The transverse-field Ising model on an open chain of 11, at Γ = 0.5

With Pauli matrices on 11 sites, H = C − Γ Σ Xᵢ and C = Σ J ZᵢZⱼ over 10 bonds:
J = 2 on 3–4, 8–9
J = 1 on 1–2, 2–3, 4–5, 5–6, 6–7, 7–8, 9–10, 10–11
Bound the lowest energy E₀.

Bounds are rounded outwards (lower ones down, upper ones up), and the values g(b) are rounded down before they are summed. Errors come from the printed bounds.

C is least, −12, in 2 configurations, such as {2,4,6,8,10} down. So −12 − 11×0.5 = −17.5 ≤ E₀ ≤ −12. Give each site half of its bonds' energy, of size at most ½Σ|J|. Xᵢ anticommutes with that, so E₀ ≥ −2×√(0.5² + 0.5²) − 5×√(0.5² + 1²) − 4×√(0.5² + 1.5²) ≥ −13.329.

No off-diagonal element is positive, so E₀ ≥ min Hψ/ψ over configurations, for any ψ > 0 (Barta). Take ψ = r^(C/2) with r = 0.52. If flipping site i raises C by 2bᵢ, then Hψ/ψ = Σ g(bᵢ) with g(b) = −b/2 − 0.5×0.52ᵇ, which is at least −1.571 at b = 3, −1.136 at 2, −0.76 at 1, −0.5 at 0, −0.462 at −1, −0.85 at −2, −2.056 at −3. The worst configuration at each value of C:
C | configurations | down spins of the worst | Hψ/ψ
−12 | 2 | {2,4,6,8,10} | 4g(3) + 5g(2) + 2g(1) ≥ −13.484
−10 | 16 | {1,3,5,7,9} | 4g(3) + 4g(2) + g(1) + g(0) + g(−1) ≥ −12.55
−8 | 60 | {2,4,6,8} | 3g(3) + 4g(2) + 2g(1) + g(−1) + g(−2) ≥ −12.089
−6 | 144 | {2,4,6,10} | 2g(3) + 4g(2) + 2g(1) + g(0) + g(−1) + g(−3) ≥ −12.224
−4 | 254 | {1,6,8,10} | 2g(3) + 3g(2) + 2g(1) + 2g(0) + 2g(−3) ≥ −13.182
−2 | 352 | {2,4,6} | 2g(3) + 3g(2) + g(1) + g(0) + g(−1) + g(−2) + 2g(−3) ≥ −13.234
0 | 392 | {1,3,5} | 2g(3) + 2g(2) + g(1) + g(0) + g(−1) + 2g(−2) + 2g(−3) ≥ −12.948
2 | 352 | {2,4} | 2g(3) + g(2) + g(1) + g(0) + g(−1) + 3g(−2) + 2g(−3) ≥ −12.662
4 | 254 | {2,3,4,5,7,8,9,10} | g(2) + 2g(1) + 4g(0) + 4g(−3) ≥ −12.88
6 | 144 | {1,6} | g(2) + g(1) + 3g(0) + g(−1) + g(−2) + 4g(−3) ≥ −12.932
8 | 60 | {2…10} | 2g(1) + 2g(0) + 3g(−2) + 4g(−3) ≥ −13.294
10 | 16 | {1} | g(1) + g(0) + g(−1) + 4g(−2) + 4g(−3) ≥ −13.346
12 | 2 | {} | 2g(−1) + 5g(−2) + 4g(−3) ≥ −13.398
So Barta's bound is E₀ ≥ −13.484.

The eigenvector certifies −12.73837 ≤ E₀ ≤ −12.73836. It has mean X ≈ 0.27, and weight ≈ 0.78 on the 2 minima of C. Optimized Barta and Rayleigh bounds, with sizes counted after symmetry, and errors from that upper end relative to the 0.73836 that it gains below −12:
  log ψ ∝ C (1 parameter): −13.474 (99.6%) and −12.188 (75%)
  a weight per bond (5 parameters): −13.254 (70%) and −12.308 (58%)
  + ZᵢZⱼ at distance 2 (10 parameters, 0.1 s): −12.863 (17%) and −12.566 (23%)
  + all ZᵢZⱼ (30 parameters, 0.2 s): −12.781 (5.8%) and −12.718 (2.8%)
  + any function of each bᵢ (30 parameters): −12.781 (5.8%) and −12.718 (2.8%)
Minimizing ⟨H⟩ subject only to ⟨O†O⟩ ≥ 0 needs no enumeration. It gives −12.905 (23%; 96 moments) with O spanned by 1 and single Paulis, −12.905 (23%; 161 moments) with bond ZZ too and −12.7453 (0.94%; 777 moments, 0.3 s) with all bond strings.

The two simple lower bounds at other fields, each retuned:
Γ | anticommutation ≥ | r | Barta ≥ | E₀ ≤
0.25 | −12.36 | 0.404 | −12.48 | −12.18
1 | −16.52 | 0.658 | −16.63 | −15.09
3 | −35.32 | 0.8503 | −35.33 | −34.33
10 | −110.73 | 0.9514 | −110.74 | −110.40